LiH₃⁵⁺ as a T: a lower bound from the local energy of a combination of Slater functions

An electron moves around these fixed nuclei, with positions (x, y, z) in bohr:
  1: charge 3 at (−0.02, 0, 0)
  2: charge 1 at (0.58, 0, 0)
  3: charge 1 at (−0.02, 0.6, 0)
  4: charge 1 at (−0.02, −0.6, 0)
E is the ground-state energy. In atomic units, without the constant repulsion between the nuclei, H = −∇²/2 + V, where V is the sum over the nuclei of −(charge)/(distance from the nucleus). Write Δ for ∇².
A variational calculation with many Gaussians gives E ≈ −9.299 (computed). The task is to prove a lower bound without a basis set.

Terms that are alike share a coefficient, and are written as sums:
  Σ is over all the nuclei
  Σ_A is over nucleus 1
  Σ_B is over nucleus 2
  Σ_C is over nuclei 3 and 4
  Σ_K is over the pair (1, 2), 0.60 apart
  Σ_L is over the pairs (1, 3) and (1, 4), 0.60 apart
  Σ_M is over the pairs (2, 3) and (2, 4), 0.85 apart
  Σ_T is over the triples (1, 2, 3) and (1, 2, 4)
Inside a sum, a, b and d are the electron's distances from the first, second and third nucleus. So |∇a| = 1 and Δa = 2/a, and c = ∇a·∇b is the cosine of the angle between the directions to the two nuclei. Also r² = x² + y² + z².

For a positive function P, which may have cusps but no kink across a surface, the local energy of φ = P is
  W = Hφ/φ = V − ΔP/(2P).
For any state ψ, integration by parts gives ⟨ψ|H − W|ψ⟩ = ∫|∇ψ − ψ∇φ/φ|²/2 ≥ 0, so E ≥ inf W (Barta's inequality). If P is a linear combination of fixed functions, W ≥ a given bound is one linear constraint on the coefficients for each point, so the best bound comes from linear programs, and needs no integrals. Only a few constraints are active. Adding a multiple of f to P changes W at the rate ((V − W)f − Δf/2)/P. The sum of these rates, weighted by the active constraints' Lagrange multipliers, is the rate at which the best bound starts to change, so it gives the coefficient's sign. The exception is an f that outgrows P far away, as a negative coefficient would then make P negative. Limits are for ε → 0⁺. Where W diverges, the constraint is that its leading coefficient is not negative, and the rates are those of that coefficient. The rates use the printed coefficients. Multipliers and optimized values are only computed. The multipliers add up to 1, apart from those where W diverges, and negligible ones are left out. “Proved” means that P > 0 and W ≥ the bound were verified for all configurations by interval arithmetic on boxes, with 1/r as a coordinate far away, and with each pole bounded through its coefficient. Proved bounds are rounded down, and the gaps and their percentages come from the bounds and E as printed.

Far away, W tends to −k²/2 if P falls off as exp(−kr), so the bound can only approach E if k ≤ √(−2E) ≈ 4.31. Start with equal orbitals on all the nuclei, P = Σ(exp(−3.8a)). At a nucleus, W has a pole with coefficient 3.8/P minus the charge. For one nucleus of each kind:
  nucleus 1: P ≈ 1.307, coefficient −0.093
  nucleus 2: P ≈ 1.182, coefficient 2.215
  nucleus 3: P ≈ 1.153, coefficient 2.296
A negative pole leaves W unbounded below, so this gives no bound.

Each new term comes from a scan of simple ones, with exponents and constants sized from the variational calculation. Every candidate in turn is added, with all the coefficients roughly optimized, and is set aside if that fails or makes them very large. One of the rest is picked by how close its bound comes to the computed E, with a penalty for a long formula. The other candidates shown are sampled afterwards, favouring those that gain, but leaving out any that beat it or nearly tie. Pairs of the candidates shown are tried too, though some may be skipped. A pair is kept only if it looks clearly better than those tried that include the term picked and have no tiny coefficient. The search also tries dropping a term that it added earlier. These tries are reported only when they are adopted.

Round 1. About 120 candidates are tried for a term βf, including these:
  f = Σ_K(exp(−3.04a − 0.76b)), Δf = Σ_K((−6.08/a − 1.52/b + 0.5776(17 + 8c)) exp(−3.04a − 0.76b)).
  f = Σ_M(a exp(−3.8b)), Δf = Σ_M((2/a − 7.6a/b + 14.44a − 7.6c) exp(−3.8b)). It outgrows P far away, so β ≥ 0.
  f = Σ_C(a³ exp(−3.8a)), Δf = Σ_C((12a − 30.4a² + 14.44a³) exp(−3.8a)). It outgrows P far away, so β ≥ 0.
  f = Σ_L(b exp(−3.8a)), Δf = Σ_L((2/b − 7.6b/a + 14.44b − 7.6c) exp(−3.8a)). It outgrows P far away, so β ≥ 0.
  f = Σ_M(exp(−3.8a)/(1 + b)), Δf = Σ_M((−7.6/(a(1 + b)) + 14.44/(1 + b) − 2/(b(1 + b)²) + 7.6c/(1 + b)² + 2/(1 + b)³) exp(−3.8a)).
With all the coefficients optimized again:
  f | best β | bound
  Σ_K(exp(−3.04a − 0.76b)) | 8.0 | −11.0
  Σ_M(a exp(−3.8b)) | no bound
  Σ_C(a³ exp(−3.8a)) | no bound
  Σ_L(b exp(−3.8a)) | 1.2 | −12.8
  Σ_M(exp(−3.8a)/(1 + b)) | −0.55 | −13.4
Keep Σ_K(exp(−3.04a − 0.76b)), so that P = Σ(exp(−3.8a)) + β Σ_K(exp(−3.04a − 0.76b)).
With β = 8, E ≥ −11 is proved, which leaves a gap of 1.7 to the computed E.
At the optimum, the active constraint is:
  (1) (−0.09, 0.31, 0), 0.30 from nucleus 3: multiplier 1

Round 2. About 120 candidates are tried for a term γf, including these:
  f = Σ_L((b² − a²) exp(−6b)), Δf = Σ_L((12a²/b − 36b − 36a² + 24ac + 36b²) exp(−6b)).
  f = Σ_L(exp(−1.9a − 1.9b)), Δf = Σ_L((−3.8/a − 3.8/b + 7.22(1 + c)) exp(−1.9a − 1.9b)).
  f = Σ_L(exp(−3.04a − 0.76b)), Δf = Σ_L((−6.08/a − 1.52/b + 0.5776(17 + 8c)) exp(−3.04a − 0.76b)).
  f = Σ_K((a − b) exp(−3.8a)), Δf = Σ_K((2/a − 2/b − 15.2 + 7.6b/a + 14.44a − 14.44b + 7.6c) exp(−3.8a)).
  f = Σ_A(a³ exp(−3.8a)), Δf = Σ_A((12a − 30.4a² + 14.44a³) exp(−3.8a)). It outgrows P far away, so γ ≥ 0.
With all the coefficients optimized again:
  f | rate at (1) | best γ | bound
  Σ_L((b² − a²) exp(−6b)) | 0.47 | 0.77 | −10.81
  Σ_L(exp(−1.9a − 1.9b)) | 0.85 | 0.17 | −10.95
  Σ_L(exp(−3.04a − 0.76b)) | 0.54 | 7.1 | −9.85
  Σ_K((a − b) exp(−3.8a)) | −0.063 | −0.81 | −10.97
  Σ_A(a³ exp(−3.8a)) | −0.090 | no gain (meaning under about 1% of what is left to gain)
Keep Σ_L(exp(−3.04a − 0.76b)), so that P = Σ(exp(−3.8a)) + β Σ_K(exp(−3.04a − 0.76b)) + γ Σ_L(exp(−3.04a − 0.76b)).
With γ = 7 and β = 8, E ≥ −9.86 is proved, which leaves a gap of 0.56.
At the optimum, the active constraint is:
  (1) (0.28, 0.42, 0), 0.35 from nucleus 3: multiplier 1

Round 3. So far k = 3.8. Try other values in P = Σ(exp(−ka)) + β Σ_K(exp(−0.8ka − 0.2kb)) + γ Σ_L(exp(−0.8ka − 0.2kb)), optimizing the coefficients for each:
  k = 3.1: no bound
  k = 3.4: no bound
  k = 3.7: no bound
  k = 3.8: −9.85
  k = 4: −10.08
  k = 4.3: −10.56
So k stays at 3.8.

Round 4. About 120 candidates are tried for a term δf, including these:
  f = Σ_M(ab exp(−5a − 5b)), Δf = Σ_M((2a/b + 2b/a − 10a(2 + c) − 10b(2 + c) + 2c + 50ab(1 + c)) exp(−5a − 5b)).
  f = Σ_K(ab exp(−3a − 3b)), Δf = Σ_K((2a/b + 2b/a − 6a(2 + c) − 6b(2 + c) + 2c + 18ab(1 + c)) exp(−3a − 3b)).
  f = Σ_L(exp(−3a − 3b)), Δf = Σ_L((−6/a − 6/b + 18 + 18c) exp(−3a − 3b)).
  f = Σ_M(ab exp(−3a − 3b)), Δf = Σ_M((2a/b + 2b/a − 6a(2 + c) − 6b(2 + c) + 2c + 18ab(1 + c)) exp(−3a − 3b)).
  f = Σ_K(ab exp(−5a − 5b)), Δf = Σ_K((2a/b + 2b/a − 10a(2 + c) − 10b(2 + c) + 2c + 50ab(1 + c)) exp(−5a − 5b)).
With all the coefficients optimized again:
  f | rate at (1) | best δ | bound
  Σ_M(ab exp(−5a − 5b)) | 0.010 | 33 | −9.58
  Σ_K(ab exp(−3a − 3b)) | 0.016 | 4.0 | −9.79
  Σ_L(exp(−3a − 3b)) | 0.037 | 1.4 | −9.81
  Σ_M(ab exp(−3a − 3b)) | 0.025 | 5.1 | −9.75
  Σ_K(ab exp(−5a − 5b)) | 0.00067 | 13 | −9.85
Keep Σ_M(ab exp(−5a − 5b)), so that P = Σ(exp(−3.8a)) + β Σ_K(exp(−3.04a − 0.76b)) + γ Σ_L(exp(−3.04a − 0.76b)) + δ Σ_M(ab exp(−5a − 5b)).
With δ = 33, γ = 6.4 and β = 7.2, E ≥ −9.59 is proved, which leaves a gap of 0.29.
At the optimum, the active constraints are:
  (1) (−0.19, 0, 0), 0.17 from nucleus 1: multiplier 0.53
  (2) (0.37, 0, 0.31), 0.37 from nucleus 2: multiplier 0.22
  (3) (0.12, 0.42, 0), 0.23 from nucleus 3: multiplier 0.14
  (4) (0.43, 0, 0), 0.15 from nucleus 2: multiplier 0.11

Round 5. About 120 candidates are tried for a term ηf, including these:
  f = Σ_B(exp(−3.8a)/(1 + a)), Δf = Σ_B((−7.6/(a(1 + a)) + 14.44/(1 + a) − 2/(a(1 + a)²) + 7.6/(1 + a)² + 2/(1 + a)³) exp(−3.8a)).
  f = Σ_L((b − a) exp(−3.8b)), Δf = Σ_L((−2/a + 2/b − 15.2 + 7.6a/b − 14.44a + 14.44b + 7.6c) exp(−3.8b)).
  f = Σ_K((a² − b²) exp(−6a)), Δf = Σ_K((−36a + 12b²/a + 36a² − 36b² + 24bc) exp(−6a)).
  f = Σ_M(a² exp(−3.8b)), Δf = Σ_M((6 − 7.6a²/b + 14.44a² − 15.2ac) exp(−3.8b)). It outgrows P far away, so η ≥ 0.
  f = Σ_M(b² exp(−3.8a)), Δf = Σ_M((6 − 7.6b²/a + 14.44b² − 15.2bc) exp(−3.8a)). It outgrows P far away, so η ≥ 0.
With all the coefficients optimized again:
  f | rates at (1), (2), (3), (4) | weighted sum | best η | bound
  Σ_B(exp(−3.8a)/(1 + a)) | −0.063, −0.0055, −0.098, 1.5 | 0.12 | 0.10 | −9.572
  Σ_L((b − a) exp(−3.8b)) | 0.020, 0.030, 0.25, −0.0043 | 0.052 | 0.27 | −9.571
  Σ_K((a² − b²) exp(−6a)) | −0.45, 0.073, 0.067, 0.079 | −0.20 | −0.24 | −9.555
  Σ_M(a² exp(−3.8b)) | −0.22, −0.11, −0.59, −0.10 | −0.23 | no gain
  Σ_M(b² exp(−3.8a)) | −0.10, −0.29, −0.21, 0.039 | −0.14 | no gain
Keep Σ_K((a² − b²) exp(−6a)), so that P = Σ(exp(−3.8a)) + β Σ_K(exp(−3.04a − 0.76b)) + γ Σ_L(exp(−3.04a − 0.76b)) + δ Σ_M(ab exp(−5a − 5b)) + η Σ_K((a² − b²) exp(−6a)).
With η = −0.2, δ = 47, γ = 6 and β = 7.2, E ≥ −9.57 is proved, which leaves a gap of 0.27.
At the optimum, the active constraints are:
  (1) (0.28, 0, 0.39), 0.49 from nuclei 1 and 2: multiplier 0.582
  (2) (0.07, 0.42, 0), 0.20 from nucleus 3: multiplier 0.23
  (3) (−0.24, 0, 0), 0.22 from nucleus 1: multiplier 0.18
  (4) (0.5, 0, 0), 0.080 from nucleus 2: multiplier 0.008

Round 6. About 120 candidates are tried for a term ζf, including these:
  f = Σ_K((b − a) exp(−3.8b)), Δf = Σ_K((−2/a + 2/b − 15.2 + 7.6a/b − 14.44a + 14.44b + 7.6c) exp(−3.8b)).
  f = Σ_M(b² exp(−3.8a)). It outgrows P far away, so ζ ≥ 0.
  f = Σ_C(a² exp(−10a)), Δf = Σ_C((6 − 60a + 100a²) exp(−10a)).
  f = Σ_T(exp(−1.3a − 1.3b − 1.3d)).
  f = Σ_C(exp(−3.8a)/(1 + a)), Δf = Σ_C((−7.6/(a(1 + a)) + 14.44/(1 + a) − 2/(a(1 + a)²) + 7.6/(1 + a)² + 2/(1 + a)³) exp(−3.8a)).
  f = exp(−3.8√(0.2 + r²)), Δf = (14.44r²/(0.2 + r²) + 3.8r²/((0.2 + r²)√(0.2 + r²)) − 11.4/√(0.2 + r²)) exp(−3.8√(0.2 + r²)).
  f = Σ_L(b exp(−3.8a)). It outgrows P far away, so ζ ≥ 0.
With all the coefficients optimized again:
  f | rates at (1), (2), (3), (4) | weighted sum | best ζ | bound
  Σ_K((b − a) exp(−3.8b)) | 0.14, 0.027, −0.022, −3.1 | 0.059 | 0.099 | −9.552
  Σ_M(b² exp(−3.8a)) | −0.24, −0.19, −0.080, 4.4 | −0.16 | no gain
  Σ_C(a² exp(−10a)) | −0.0029, 0.026, −0.0040, −0.0034 | 0.0035 | 4.1 | −9.546
  Σ_T(exp(−1.3a − 1.3b − 1.3d)) | 0.099, 0.20, −0.15, 0.71 | 0.082 | 2.5 | −9.480
  Σ_C(exp(−3.8a)/(1 + a)) | −0.10, 0.63, −0.19, −0.22 | 0.051 | no gain
  exp(−3.8√(0.2 + r²)) | 0.057, −0.013, 0.0080, −0.17 | 0.030 | 1.0 | −9.531
  Σ_L(b exp(−3.8a)) | 0.062, −0.43, 0.10, −0.56 | −0.049 | no gain
Keep Σ_T(exp(−1.3a − 1.3b − 1.3d)), so that P = Σ(exp(−3.8a)) + β Σ_K(exp(−3.04a − 0.76b)) + γ Σ_L(exp(−3.04a − 0.76b)) + δ Σ_M(ab exp(−5a − 5b)) + η Σ_K((a² − b²) exp(−6a)) + ζ Σ_T(exp(−1.3a − 1.3b − 1.3d)).
With ζ = 2.5, η = −1.2, δ = 10, γ = 10 and β = 9.9, E ≥ −9.482 is proved, which leaves a gap of 0.18.

In all, P = Σ(exp(−3.8a)) + 9.9 Σ_K(exp(−3.04a − 0.76b)) + 10 Σ_L(exp(−3.04a − 0.76b)) + 10 Σ_M(ab exp(−5a − 5b)) − 1.2 Σ_K((a² − b²) exp(−6a)) + 2.5 Σ_T(exp(−1.3a − 1.3b − 1.3d))
gives E ≥ −9.482. The gap is 2.0% of the binding energy, −E.